The first gap of a non-separable three-dimensional optical lattice, without searching the zone

An atom in the infinite continuum has H = −(∂x² + 0.75∂y² + 1.5∂z²) + V, of period 2π in each coordinate, with

V = −2.5 C₁ − 2.5 C₂ − 2 C₃ − 1.5 C₄ − 1.5 C₅ + 1.5 C₆ − 2.5 C₇
C₁ = cos x
C₂ = cos y
C₃ = cos z
C₄ = cos 2x
C₅ = cos y cos z
C₆ = cos 2x cos z
C₇ = cos 2x cos 2y

All quantities are dimensionless, and Eₙ(k) is the nth Bloch level. Bound Δ = min E₂(k) − max E₁(k).

Bounds are rounded outwards (lower ones down, upper ones up). Percentages and bounds on Δ come from the printed numbers.

First compare with separable potentials. For factors in [−1, 1], a product falls short of 1 by at most the sum of their shortfalls, and is at most the mean of their squares. Both bounds are exact at the origin:

−1 + cos y + cos z ≤ C₅ ≤ 1/2 + (1/4) cos 2y + (1/4) cos 2z
−1 + cos 2x + cos z ≤ C₆ ≤ 1/2 + (1/4) cos 4x + (1/4) cos 2z
−1 + cos 2x + cos 2y ≤ C₇ ≤ 1/2 + (1/4) cos 4x + (1/4) cos 4y
V ≥ V₋ = −3.5 − 2.5 cos x − 0.625 cos 4x − 2.5 cos y − 0.375 cos 2y − 0.625 cos 4y − 0.5 cos z − 0.375 cos 2z
V ≤ V₊ = 4.75 − 2.5 cos x − 4 cos 2x + 0.375 cos 4x − 4 cos y − 2.5 cos 2y − 3.5 cos z + 0.375 cos 2z

Their bands are sums of one-dimensional bands, whose edges are periodic or antiperiodic levels. Leaving out the constants:

axis | V₋: band 1 starts above | V₋: band 2 starts above | V₊: band 1 ends below
x | −1.479 | 0.507 | −3.623
y | −1.815 | 0.343 | −4.364
z | −0.107 | 0.619 | −1.852

So E₁ ≤ 4.75 − 3.623 − 4.364 − 1.852 = −5.089 and, exciting along z, E₂ ≥ −3.5 − 1.479 − 1.815 + 0.619 = −6.175. These bounds overlap, so they don't decide whether there is a gap.

Next put walls at x, y, z = ±π. Every Bloch state is allowed by free (Neumann) walls, and every state within hard (Dirichlet) walls obeys any Bloch condition. So at all k, E₂ is at least the second free level N₂, and E₁ at most the first hard level D₁. The box's states separate by parity. Term by term V ≥ −(2.5×1 + 2.5×1 + 2×1 + 1.5×1 + 1.5×1 + 1.5×1 + 2.5×1) = −14, and subdividing the cell proves V ≥ v = −11.1.

The factor cosⁿ(x/2) vanishes on the walls, and has ⟨−∂x²⟩ = n²/(8n − 4) and ⟨cos hx⟩ = n!²/[(n − h)!(n + h)!]. The product with n = 7, 8 and 3 has kinetic energy 49/52 + 4/5 + 27/40, and ⟨C₁⟩ = 7/8, ⟨C₂⟩ = 8/9, ⟨C₃⟩ = 3/4, ⟨C₄⟩ = 7/12, ⟨C₅⟩ = 2/3, ⟨C₆⟩ = 7/16 and ⟨C₇⟩ = 49/135. So D₁ ≤ −5.618.

N₂ is the least of the second all-even free level and the other parities' lowest ones.

In large bases of sines and cosines, Ritz's method and a Schur complement, with V ≥ −11.1 on the omitted functions, give:

walls | first function | its energy | lowest level | second level
free | 1 | 0 | [−5.724, −5.723] | [−2.259, −2.258]
free | sin(z/2) | 1.375 | [−3.61060, −3.61053] | –
free | sin(y/2) | 1.4375 | [−2.784, −2.783] | –
free | sin(x/2) | 1.5 | [−2.551, −2.550] | –
free | sin(y/2) sin(z/2) | 2.4375 | [−0.881, −0.880] | –
free | sin(x/2) sin(z/2) | 2.875 | [0.122, 0.124] | –
free | sin(x/2) sin(y/2) | 2.9375 | [−0.966, −0.965] | –
free | sin(x/2) sin(y/2) sin(z/2) | 3.9375 | [1.570, 1.571] | –
hard | cos(x/2) cos(y/2) cos(z/2) | −3.0625 | [−5.70728, −5.70725] | –

So N₂ ≥ −3.61060, from the sin(z/2) level, D₁ ≤ −5.70725, and Δ ≥ 2.09665. Conversely, E₂ ≤ −3.61053 at k = (0, 0, 1/2) and E₁ ≥ −5.70728 at (1/2, 1/2, 1/2), so Δ ≤ 2.09675. Reflected in the walls, a box's states are Bloch states, and here the walls lose nothing within the precision. Smaller bases, with at least one function for each level, fall short of that upper bound on Δ as follows.

kinetic energy up to | free functions | N₂ ≥ | D₁ ≤ | Δ ≥ | relative shortfall | time
1 | 11 | −10.30 | −3.06 | −7.24 | 445% | 46 ms
2.5 | 31 | −9.03 | −3.75 | −5.28 | 352% | 0.1 s
5 | 70 | −7.43 | −4.99 | −2.44 | 216% | 42 ms
10 | 176 | −4.28 | −5.57 | 1.29 | 38% | 49 ms
20 | 451 | −3.617 | −5.700 | 2.083 | 0.66% | 81 ms
40 | 1194 | −3.61060 | −5.70725 | 2.09665 | 0.0048% | 0.3 s

Moving one pair of walls to 0 and 2π gives N₂ ≥ −5.723 and D₁ ≤ −2.544 for x; N₂ ≥ −5.724 and D₁ ≤ −2.759 for y; N₂ ≥ −5.708 and D₁ ≤ −3.61 for z. Each of these fails to separate the bands.